Low levels of a linear potential with a Yukawa centre, bounded by tangent power laws

In the continuum in three dimensions, H = −∇² + V(r) (ħ = 1, mass ½), with V(r) = r − 4e^(−2r)/r. A level (n,ℓ) has n radial nodes and angular momentum ℓ. Bound (0,0), (0,1), (0,2), (1,1), (0,3), (2,0), (0,4), (2,1) and (1,3), with errors relative to each level's kinetic energy.

Bounds are rounded outwards (lower ones down, upper ones up). Errors and gaps come from the printed numbers.

Here V′ = 1 + (4/r² + 8/r)e^(−2r) is positive, and V″ = −8(1 + 2r + 2r²)e^(−2r)/r³. If V is a convex function of h(r), each tangent c + a h lies below V and bounds every level from below, by min–max. Concavity gives upper bounds. Any contact radius t is valid. The tables round the best t, and give the tangent's a and c, the level in the potential a h, and the bound that results. Errors are measured from the middle of the node count's intervals, in the last table.

For h = r², rV″ − V′ = −1 − 4(3 + 6r + 4r²)e^(−2r)/r² is negative, so V is concave in h. Then a = 0.5/t + 2(1 + 2t)e^(−2t)/t³ and c = 0.5t + (−6/t − 4)e^(−2t). The oscillator gives E ≤ c + M√a, with M = 4n + 2ℓ + 3. This is best where t³V′ = t³ + (4t + 8t²)e^(−2t) equals 0.5M².
level | M | t | a | c | level of a h | upper | error
(0,0) | 3 | 1.49 | 0.4578 | 0.337 | 2.030 | 2.37 | 49%
(0,1) | 5 | 2.3 | 0.2266 | 1.084 | 2.380 | 3.47 | 18%
(0,2) | 7 | 2.9 | 0.1741 | 1.432 | 2.921 | 4.36 | 9.5%
(1,1) | 9 | 3.4 | 0.1475 | 1.694 | 3.457 | 5.16 | 22%
(0,3) | 9 | 3.4 | 0.1475 | 1.694 | 3.457 | 5.16 | 6.9%
(2,0) | 11 | 3.9 | 0.1283 | 1.948 | 3.940 | 5.89 | 39%
(0,4) | 11 | 3.9 | 0.12833 | 1.9477 | 3.9405 | 5.889 | 5.0%
(2,1) | 13 | 4.4 | 0.11367 | 2.199 | 4.383 | 6.59 | 23%
(1,3) | 13 | 4.4 | 0.11367 | 2.199 | 4.383 | 6.59 | 13%

For h = −1/r^(3/2), rV″ + 5V′/2 = 2.5 + (2/r² + 4/r − 16)e^(−2r) is positive, so V is convex in h. Then a = 2t^(5/2)/3 + 8√t (1 + 2t)e^(−2t)/3 and c = 5t/3 + 4(4t − 1)e^(−2t)/(3t). By scaling, E ≥ c + ε a⁴, where ε is a node-count bound for −∇² − 1/r^(3/2).
level | ε | t | a | c | level of a h | lower | error
(0,0) | −0.29863 | 0.42 | 1.449 | 1.632 | −1.316 | 0.31 | 28%
(0,1) | −0.0026538 | 1.81 | 3.382 | 3.140 | −0.347 | 2.79 | 35%
(0,2) | −0.00019705 | 2.5 | 6.759 | 4.199 | −0.411 | 3.78 | 30%
(1,1) | −0.00043492 | 2.3 | 5.576 | 3.881 | −0.420 | 3.46 | 74%
(0,3) | −0.000032362 | 3.1 | 11.3487 | 5.1766 | −0.5368 | 4.63 | 24%
(2,0) | −0.0014003 | 1.97 | 3.991 | 3.374 | −0.355 | 3.01 | 94%
(0,4) | −0.0000080925 | 3.6 | 16.424 | 6.004 | −0.589 | 5.41 | 20%
(2,1) | −0.00011355 | 2.7 | 8.112 | 4.522 | −0.492 | 4.03 | 94%
(1,3) | −0.000012278 | 3.4 | 14.253 | 5.672 | −0.507 | 5.16 | 54%

For h = r, V″ = −8(1 + 2r + 2r²)e^(−2r)/r³ is negative, so V is concave in h. Then a = 1 + (4/t² + 8/t)e^(−2t) and c = (−8/t − 8)e^(−2t). By scaling, E ≤ c + ε a^(2/3), where ε is a node-count bound for −∇² + r.
level | ε | t | a | c | level of a h | upper | error
(0,0) | 2.3382 | 1.35 | 1.545757 | −0.935899 | 3.125905 | 2.20 | 42%
(0,1) | 3.3613 | 2.2 | 1.0548 | −0.1429 | 3.4830 | 3.341 | 7.7%
(0,2) | 4.2482 | 2.8 | 1.01245 | −0.0401 | 4.2834 | 4.244 | 1.6%
(1,1) | 4.8845 | 3.3 | 1.0038 | −0.014 | 4.897 | 4.89 | 7.1%
(0,3) | 5.051 | 3.4 | 1.003006 | −0.01153 | 5.06112 | 5.0496 | 0.39%
(2,0) | 5.5206 | 3.7 | 1.0015 | −0.006 | 5.526 | 5.52 | 21%
(0,4) | 5.7945 | 3.9 | 1.000948 | −0.00412 | 5.79816 | 5.7941 | 0.12%
(2,1) | 6.2077 | 4.1 | 1.0006 | −0.003 | 6.210 | 6.21 | 5.4%
(1,3) | 6.3322 | 4.2 | 1.00048 | −0.0022 | 6.3342 | 6.332 | 0.54%

A validated node count gives the true levels. They are shown with the gap between the best bounds above, the uncertified kinetic energy and mean radius, and the local power 1 + rV″/V′ there:
level | E between | envelope gap | ⟨T⟩ | ⟨r⟩ | power
(0,0) | 1.066 and 1.067 | 71% | 2.68 | 0.928 | −1.16
(0,1) | 3.2425 and 3.2426 | 43% | 1.28 | 2.11 | 0.65
(0,2) | 4.2212 and 4.2213 | 32% | 1.46 | 2.79 | 0.92
(1,1) | 4.765 and 4.766 | 81% | 1.76 | 3.14 | 0.96
(0,3) | 5.04293 and 5.04294 | 25% | 1.70 | 3.35 | 0.97
(2,0) | 5.054 and 5.055 | 116% | 2.17 | 3.44 | 0.98
(0,4) | 5.79169 and 5.79170 | 20% | 1.94 | 3.86 | 0.99
(2,1) | 6.092 and 6.093 | 99.5% | 2.19 | 4.04 | 0.99
(1,3) | 6.3204 and 6.3205 | 55% | 2.13 | 4.20 | 1.00

Of the eight steps between these levels in order of energy, the envelopes prove (0,0) < (0,1) and (0,1) < (0,2). Concavity in r² itself (Baumgartner–Grosse–Martin) puts (1,1) below (0,3) and (2,1) below (1,3), in fact by 0.28 and 0.23.